Ising model on the lattice of A15 chains, with J₁, J₂, Y and h

The infinite lattice of A15 chains has sites (0,2,−1), (2,−1,0), (2,1,0), (0,2,1), (−1,0,2), (1,0,2), repeated with periods (4,0,0), (0,4,0) and (0,0,4), with metric R² = x² + y² + z². Each site has a spin σ = ±1, and H = Σ J σᵢσⱼ + Σ Y σᵢσⱼσₖσₗ − Σ h σᵢ, counting each pair once, with couplings labelled by symmetry class. Y acts on every image of the tetrahedron (2,−1,0), (2,1,0), (1,0,2), (3,0,2) (1 per site).

class | R² | example | pairs per site
1 | 4 | (2,−1,0) to (2,1,0) | 1
2 | 6 | (2,1,0) to (0,2,1) | 4

Bound the ground-state energy per site, E₀, for (J₁, J₂, Y, h) = (5, 5, −1, 8), (4, 2, 2, 1) and (4, 3, 1, 7).

With spatial averages M = ⟨σ⟩, C = ⟨σᵢσⱼ⟩ and U = ⟨σᵢσⱼσₖσₗ⟩, the energy per site is E = J₁C₁ + 4J₂C₂ + YU − hM. An inequality that holds in every state of a small cluster can be averaged over all the cluster's symmetry images. That makes it a linear constraint on these moments in any configuration, periodic or not. Below, a, b, c, … are the values on a cluster's sites, in order, and brackets give the classes of their pairs. Each step adds a constraint that the last optimum violates, and minimizes E again. The steps were picked from a wider search, with the final certificate known.

For (5, 5, −1, 8), E = −8M + 5C₁ + 20C₂ − U. Term by term, E ≥ −34 at the moments (M, C₁, C₂, U) = (1, −1, −1, 1).
On the pair a (2,1,0), b (0,2,1) [in class 2], L₁ = ⟨(1−a)(1−b)⟩ = 1 − 2M + C₂ ≥ 0. It was −2 at the last optimum; now linear programming gives E ≥ −26 at (0, −1, −1, 1).
On the equilateral triangle a (2,1,0), b (0,2,1), c (1,0,2) [all pairs in class 2], ⟨(a+b+c)²⟩ = 3 + 6C₂ ≥ 1, as the sum is odd, so L₂ = 1 + 3C₂ ≥ 0. It was −2; now E ≥ −46/3 at (1/3, −1, −1/3, 1).
On (2,−1,0), (2,1,0) [in class 1], L₃ = ⟨(1−a)(1−b)⟩ = 1 − 2M + C₁ ≥ 0. It was −2/3; now E ≥ −38/3 at (0, −1, −1/3, 1).
On (2,−1,0), (2,1,0), (1,0,2) [ab in class 1; ac, bc in 2], (a+b+c)² ≥ 1 gives L₄ = 1 + C₁ + 2C₂ ≥ 0. It was −2/3; now E ≥ −12 at (1/3, −1/3, −1/3, 1).
On the tetrahedron a (2,−1,0), b (2,1,0), c (1,0,2), d (3,0,2) [ab, cd in 1; ac, ad, bc, bd in 2], ⟨(a+b+c+d−1)²⟩ = 5 − 8M + 4C₁ + 8C₂ ≥ 1, so L₅ = 1 − 2M + C₁ + 2C₂ ≥ 0. It was −2/3; now E ≥ −28/3 at (0, −1/3, −1/3, 1).
The certificate is E + 28/3 = (10/3)L₂ + L₄ + 4L₅ + (1 − U), in which no term is negative. From above, a search of periodic cells suggests σ = −1 only where 2x + y + z ≡ 0, 1, 3 mod 8 (12-site cell). Per cell 8 of 12 and 32 of 48 pairs are antiparallel, which matches the optimum, so E₀ = −28/3.
Relative to the ordering energy (a uniformly random configuration’s energy minus this one’s), 28/3, the gap went 264%, 179%, 64%, 36%, 29%, 0, and dropping one constraint reopens it to 71% (L₂), 7.1% (L₄) or 29% (L₅). For general couplings the multipliers are (4J₂ − 2J₁)/3 on L₂, (2J₁ − h)/2 on L₄, h/2 on L₅ and −Y on (1 − U). Varying h alone, the proof holds for 0 ≤ h ≤ 10.

For (4, 2, 2, 1), E = −M + 4C₁ + 8C₂ + 2U. With L₁ to L₅, E ≥ −6 at (0, −1, 0, −1).
On the tetrahedron a (2,−1,0), b (2,1,0), c (1,0,2), d (3,0,2) [ab, cd in 1; ac, ad, bc, bd in 2; abcd in U], ⟨(1−a)(1−b)(1−c)(1−d) + (1+a)(1+b)(1+c)(1+d)⟩ = 2 + 4C₁ + 8C₂ + 2U, so L₆ = 1 + 2C₁ + 4C₂ + U ≥ 0. It was −2; now E ≥ −5/2 at (1/2, 0, 0, −1).
The certificate is E + 5/2 = (1/3)L₁ + (1/6)L₃ + (23/12)L₆ + (1/12)(1 + U). Take σ = −1 only at (1,0,−2), (−2,−1,0), (2,5,0), (0,2,1), (3,0,2), (0,−2,3), with periods (4,4,4), (4,−4,4), (−4,4,4) (24-site cell). Per cell 12 of 24 and 48 of 96 pairs are antiparallel, which matches the optimum, so E₀ = −5/2.
Relative to the ordering energy, 5/2, the gap went 140%, 0, and dropping one constraint reopens it to 140% (L₆). Dropping just L₁ or L₃ costs nothing. The simpler choice of σ = −1 only where 2x + y + z ≡ 1, 3 mod 8 (12-site cell) has moments (1/3, 1/3, −1/3, −1/3), so the certificate's nonzero terms are L₃ = 2/3 and 1 + U = 2/3, and it lies (1/6)·(2/3) + (1/12)·(2/3) = 1/6 above the lower bound.

For (4, 3, 1, 7), E = −7M + 4C₁ + 12C₂ + U. With L₁ to L₆, E ≥ −16/3 at (1/3, 1/3, −1/3, −1/3).
The certificate is E + 16/3 = (3/2)L₁ + (5/6)L₂ + 2L₅ + L₆. Take σ = −1 only where 2x + y + z ≡ 1, 3 mod 8 (12-site cell). Per cell 4 of 12 and 32 of 48 pairs are antiparallel, which matches the optimum, so E₀ = −16/3.
Relative to the ordering energy, 16/3, dropping one constraint reopens the gap to 9.4% (L₁), 31% (L₂), 25% (L₅) or 19% (L₆). As U = −1/3 + 2L₁ − (2/3)L₂ − 2L₅ + L₆, any configuration within ε of E₀ has −1/3 − ε ≤ U ≤ −1/3 + (4/3)ε.

The searches whose results were kept took 0.5 s.